A two-dimensional donor in a disc with a magnetic field: local-energy bounds

In effective atomic units, H = ½(−i∇ + A)² − 1/r acts in the 2D continuum region r < 6, with ψ = 0 at r = 6. The vector potential A_φ = 0.025r describes a uniform field B = 0.05. States go as e^(imφ). Bound E, the lowest level with m = −2, from both sides. Levels are counted within that sector.

Bounds, including intermediate ones, are rounded outwards (lower ones down, upper ones up). Gaps and shortfalls come from the printed numbers.

Here ½(m/r + A_φ)² = 2/r² − 0.05 + 0.0003125r². The terms −0.05 + 0.0003125r² are at least −0.05. Removing the wall at r = 6 lowers every level, to the Coulomb level n = 2 + 1/2 = 5/2, so E ≥ −1²/(2·2.5²) − 0.05 = −0.1300. A share 0.47 of the kinetic energy holds −1/r above its level n = 5/2, −0.08/0.47. The other 0.53 sees the empty cavity, whose lowest level exceeds 0.3663, so E ≥ 0.53·0.3663 − 0.08/0.47 − 0.05 ≥ −0.02608. The tangent 1/r ≤ (3/2)/r² + 1/6 turns the empty cavity's Bessel order 2 into 1. That function's first positive zero exceeds 3.831, so E ≥ 3.831²/72 − 1/6 − 0.05 ≥ −0.01283.

Put r = 6x and write the radial function as r² f(x). On 0 < x < 1,
  Hf = [−100x f″ − 500f′ − (1200 + 360x − 81x³)f]/(7200x).
The boundary condition is f(1) = 0. If f > 0 inside, E lies between the extremes of the local energy e = Hf/f (Barta). For e to stay finite, f needs f′(0) = −(12/5)f(0) (the cusp) and f″(1) = −5f′(1).

Degree 3 allows:
  f = (1 − x)(15 − 21x + 8x²) = 15 − 36x + 29x² − 8x³,
  f′ = −36 + 58x − 24x²,
  f″ = 58 − 48x,
  7200x·Hf = 3000x − 5040x² + 375x³ − 36x⁴ + 2349x⁵ − 648x⁶,
  e = (1000 − 680x − 555x² − 567x³ + 216x⁴)/(36000 − 50400x + 19200x²).
Expand both polynomials in x^j(1 − x)^(4 − j):
j | numerator | denominator | ratio
0 | 1000 | 36000 | 0.028
1 | 3320 | 93600 | 0.035
2 | 3405 | 84000 | 0.041
3 | 283 | 31200 | 0.009
4 | −586 | 4800 | −0.122
The denominators are positive, so f has no other zero and e is a weighted mean of the ratios. Rows 4 and 2, rounded outwards, prove −0.123 ≤ E ≤ 0.041.

Degree 8 does better:
  f = (1 − x)(4360 − 6104x + 2564x² + 74x³ − 220x⁴ − 62x⁵ + 61x⁶ − 11x⁷) = 4360 − 10464x + 8668x² − 2490x³ − 294x⁴ + 158x⁵ + 123x⁶ − 72x⁷ + 11x⁸,
  f′ = −10464 + 17336x − 7470x² − 1176x³ + 790x⁴ + 738x⁵ − 504x⁶ + 88x⁷,
  f″ = 17336 − 14940x − 3528x² + 3160x³ + 3690x⁴ − 3024x⁵ + 616x⁶,
  7200x·Hf = 585600x − 1405560x² + 1161480x³ − 309384x⁴ − 119652x⁵ + 148230x⁶ − 87294x⁷ + 25518x⁸ + 6003x⁹ − 5832x¹⁰ + 891x¹¹,
  e = (195200 − 273320x + 113840x² + 10712x³ − 29172x⁴ + 20238x⁵ − 8860x⁶ − 354x⁷ + 1647x⁸ − 297x⁹)/(10464000 − 14649600x + 6153600x² + 177600x³ − 528000x⁴ − 148800x⁵ + 146400x⁶ − 26400x⁷).
Expand both polynomials in x^j(1 − x)^(9 − j):
j | numerator | denominator | ratio
0 | 195200 | 10464000 | 0.01865443
1 | 1483480 | 79526400 | 0.01865393
2 | 4954480 | 265660800 | 0.01864965
3 | 9551432 | 512040000 | 0.01865368
4 | 11715020 | 627849600 | 0.01865896
5 | 9482258 | 508243200 | 0.01865693
6 | 5069892 | 271797600 | 0.01865319
7 | 1728334 | 92644800 | 0.01865549
8 | 340843 | 18271200 | 0.01865466
9 | 29634 | 1588800 | 0.01865181
Rows 2 and 4, rounded outwards, prove 0.01864964 ≤ E ≤ 0.01865896. Subdivision sharpens that to 0.01865181 ≤ E ≤ 0.01865564, with e least at x = 1.

The next level in the sector is Δ ≈ 0.548 higher. Polynomials fitted to flatten e about a numerical solution's energy, checked exactly, give:
degree | lower | upper | gap/Δ | seconds
5 | 0.0175 | 0.0197 | 0.0040 | 0.008
7 | 0.018638 | 0.018671 | 6.0e-5 | 0.01
9 | 0.01865487 | 0.01865511 | 4.4e-7 | 0.02

At E ≈ 0.01865 the eigenfunction's series begins 1 − 2.4x + 1.99x² − 0.571x³ − 0.0676x⁴ + 0.0376x⁵, and f/4360 begins 1 − 2.4x + 1.99x² − 0.571x³ − 0.0674x⁴ + 0.0362x⁵. The printed f of degree 8 has ⟨r⟩ ≈ 3.436, against 3.436 for the eigenfunction (both uncertified). Its bounds are 7.0e-6 Δ apart, while its mean energy agrees with E to 1e-8 Δ. The comparison bounds fall short of the best upper bound by 0.27 Δ (free atom), 0.082 Δ (shared kinetic energy) and 0.057 Δ (inverse-square tangent).

The sector's lowest level of H + g/r is concave in g, with slope ⟨1/r⟩. Local-energy bounds put it above 0.05045 at g = 0.1, above −0.01359 at g = −0.1 and below 0.01866 at g = 0. The two chords give 0.3179 ≤ ⟨1/r⟩ ≤ 0.3225.